Boundary terms in a cluster bound for the Hubbard model on the two-leg ladder at n = 1

Spin-½ electrons move on an infinite one-dimensional lattice with sites A and B in each cell. Each cell's bonds, with the far end's cell offset in brackets, are of two types:
  α (legs): A–A(1), B–B(1), with t = 1
  β (rungs): A–B, with t = 0.7
Each site has three bonds.

  H = −Σ_bonds t T_ij + Σ_sites (U/2) q_i²,

with T_ij = Σ_σ (c†_iσ c_jσ + h.c.) and q_i = n_i − 1. Here U = 8. There is n = 1 electron per site, and e is the ground-state energy per site.

Take the cluster A0 B0 A1 B1 A2, with sites numbered 1 to 5 in that order. Sites are named by position, so B1 is site B of cell 1. Which equalities between the means of equivalent operators raise its lower bound on e most, starting from equal weights?

Bounds are rounded outwards (lower ones down, upper ones up). Gaps and percentages come from the printed numbers.

Averaging a ground state over the lattice's symmetries keeps its energy and gives equivalent terms equal means. All sites are equivalent. So if a cluster operator h has the same total coefficient, for each type of term, as one cell of H, then 2e = ⟨h⟩, which is at least the lowest level λ of h over all sectors of particle number and Sᶻ. Particle–hole symmetry makes a chemical potential unnecessary. A cluster's means refer to the lowest state of h, or to a mixture if there are several. The cluster has the bonds α 13 24 35, β 12 34. Equal weights give
  h = −(2/3)(T_13 + T_24 + T_35) − 0.35(T_12 + T_34) + 1.6(q_1² + q_2² + q_3² + q_4² + q_5²),
and e ≥ −0.6327. The largest sector has 100 states. Some of the means that should agree are (uncertified)
  q_1² 0.090, q_2² 0.121, q_3² 0.165, q_4² 0.119, q_5² 0.097;
  T_13 0.859, T_24 1.225, T_35 1.011;
  T_12 0.230, T_34 0.193.

Upper bounds come from trial states. Uncorrelated sites, filled at random so as to minimize just the on-site terms, have energy 0. A Hartree–Fock state in a doubled cell (local spins up to 0.46, hardly any net spin) gives e ≤ −0.3003. Matrix-product states of bond dimension 16, 40 and 100 give e ≤ −0.3524, −0.3660 and −0.3678. A gap is the distance from a lower bound to −0.3678, relative to the energy 0.3678 gained over the uncorrelated sites.

If operators F and G are equivalent in the lattice, a multiple of F − G may be added to h, and the best one forces ⟨F⟩ = ⟨G⟩. We write S_i for the spin at i, X_ij = Σ_σ (c†_iσ c_jσ + h.c.)(n_i,−σ − ½), Y_ij = Σ_σ (c†_iσ c_jσ + h.c.)(n_i,−σ − n_j,−σ)² and S_ij = ½ c†_i σ c_j + h.c. (σ being the Pauli matrices). For the five types of operator whose means disagree most, among simple ones on up to three orbitals, imposing just the most violated relation gives
  Y_24 − Y_13, with mean 0.417: e ≥ −0.6199;
  T_24 − T_13, with mean 0.366: e ≥ −0.6231;
  S_1·S_3 − S_2·S_4, with mean 0.269: e ≥ −0.6047;
  q_3² T_24 − q_4² T_13, with mean 0.100: e ≥ −0.6113;
  q_3² − q_1², with mean 0.075: e ≥ −0.6047.
Each step below makes such trials and keeps the best, reoptimizing all coefficients. An arrow is a translation, and ~ another symmetry.
step | F | G | their sites | ⟨F⟩, ⟨G⟩ before | both after | lower bound | its rise as a share of the starting gap
1 | S_1·S_3 | S_2·S_4 | A0 A1 ~ B0 B1 | −0.363, −0.632 | −0.511 | −0.6047 | 11%
2 | Y_24 | Y_35 | B0 B1 ~ A1 A2 | 1.108, 0.711 | 0.897 | −0.5978 | 2.6%
3 | q_3² | q_4² | A1 ~ B1 | 0.167, 0.091 | 0.132 | −0.5711 | 10%
4 | Y_24 | Y_13 | B0 B1 ~ A0 A1 | 0.970, 0.561 | 0.798 | −0.5478 | 8.8%
5 | S_3·S_4 | S_1·S_2 | A1 B1 → A0 B0 | −0.111, −0.305 | −0.173 | −0.5363 | 4.3%
6 | q_4² | q_5² | B1 ~ A2 | 0.141, 0.077 | 0.125 | −0.5069 | 11%
7 | S_2·S_45 | S_5·S_23 | B0 B1 A2 ~ A2 B0 A1 | 0.350, 0.129 | 0.119 | −0.4964 | 4.0%
8 | q_5² T_34 | q_1² T_34 | A2 A1 B1 ~ A0 A1 B1 | 0.080, 0.008 | 0.021 | −0.4903 | 2.3%
9 | Y_12 | Y_34 | A0 B0 → A1 B1 | 0.355, 0.211 | 0.259 | −0.4871 | 1.2%
10 | q_5² | q_2² | A2 ~ B0 | 0.121, 0.076 | 0.116 | −0.4751 | 4.5%
11 | X_41 | X_45 | B1 A0 ~ B1 A2 | 0.059, −0.022 | 0.030 | −0.4722 | 1.1%
12 | S_4·S_5 | S_2·S_3 | B1 A2 → B0 A1 | 0.163, 0.127 | 0.150 | −0.4706 | 0.6%

At step 6 the largest mismatch, 0.072 between S_4·S_23 and S_3·S_45, would have gained 0.0024, against 0.0294 for the one kept. Steps 1, 2, 4, 5, 7, 8, 9, 11 and 12 bring in operators that h did not contain. Rounded to three decimals, the final certificate adds to h
  0.032(S_1·S_3 − S_2·S_4) + 0.15(Y_24 − Y_35) + 3.7(q_3² − q_4²) + 0.327(Y_24 − Y_13) + 0.152(S_3·S_4 − S_1·S_2) + 2.599(q_4² − q_5²) + 0.15(S_2·S_45 − S_5·S_23) + 0.323(q_5² T_34 − q_1² T_34) + 0.173(Y_12 − Y_34) + 0.827(q_5² − q_2²) + 0.079(X_41 − X_45) + 0.174(S_4·S_5 − S_2·S_3).
With 0, 1, 2, … electrons the lowest levels are about 8.00, 2.48, 0.28, −0.908, −0.942, −0.941, −0.942, −0.908, 0.28, 2.48, 8.00. The proved minimum gives e ≥ −0.9416/2 = −0.4708. A separate certificate, not shown, has less rounded coefficients, and its own minimum over all particle numbers gives −0.4706.

Optimizing the weights of H's terms imposes 7 relations and gives −0.4919. Whole families, with P_ij = c†_i↑ c†_i↓ c_j↓ c_j↑ + h.c. and R_kij = c†_k↑ c†_k↓ (c_i↓ c_j↑ + c_j↓ c_i↑) + h.c., add to that:
family | more relations | lower bound | share of that gap closed
+ q_k² S_i·S_j | 17 | −0.4664 | 21%
+ S_k·S_ij | 6 | −0.4670 | 20%
+ X_ij | 6 | −0.4679 | 19%
+ q_k² T_ij | 11 | −0.4772 | 12%
+ Y_ij | 3 | −0.4795 | 10%
+ S_i·S_j | 5 | −0.4814 | 8.5%
+ q_i² q_j² | 5 | −0.4817 | 8.2%
+ R_kij | 6 | −0.4818 | 8.1%
+ P_ij | 5 | −0.4830 | 7.2%
+ q_k T_ij | 6 | −0.4832 | 7.0%
+ q_i q_j | 5 | −0.4839 | 6.4%
+ the families on up to two orbitals together | 29 | −0.4599 | 26%
+ the families on up to three orbitals together | 75 | −0.4486 | 35%
The first eight families' largest mismatches at the optimized weights are q_1² S_3·S_4 0.006 against q_3² S_1·S_2 −0.029; S_2·S_14 0.067 against S_3·S_45 −0.219; X_41 0.122 against X_54 −0.022; q_5² T_34 0.077 against q_4² T_12 −0.004; Y_24 0.767 against Y_35 0.677; S_3·S_4 −0.163 against S_1·S_2 −0.306; q_2² q_4² 0.067 against q_3² q_5² 0.049; R_423 0.084 against R_314 0.057.
The last row took 6 s from a warm start, and the twelve chosen relations reach 88% of its gain over their starting point.

The gap 0.0808 of the best bound splits among the terms of H by the difference of their uncertified means:
term | coefficient per site | mean in the bound | in the best trial state | part of the gap
q_i² | 4 | 0.106 | 0.080 | −0.104
T_ij on α bonds | −1 | 0.786 | 0.588 | 0.198
T_ij on β bonds | −0.35 | 0.247 | 0.285 | −0.013

Result: −0.4486 ≤ e ≤ −0.3678, a gap of 22%. The lower bound comes from adding the families on up to three orbitals together, by a separate certificate that is not shown. The best mean-field energy found, −0.3003, is too high by 0.0675 to 0.1483.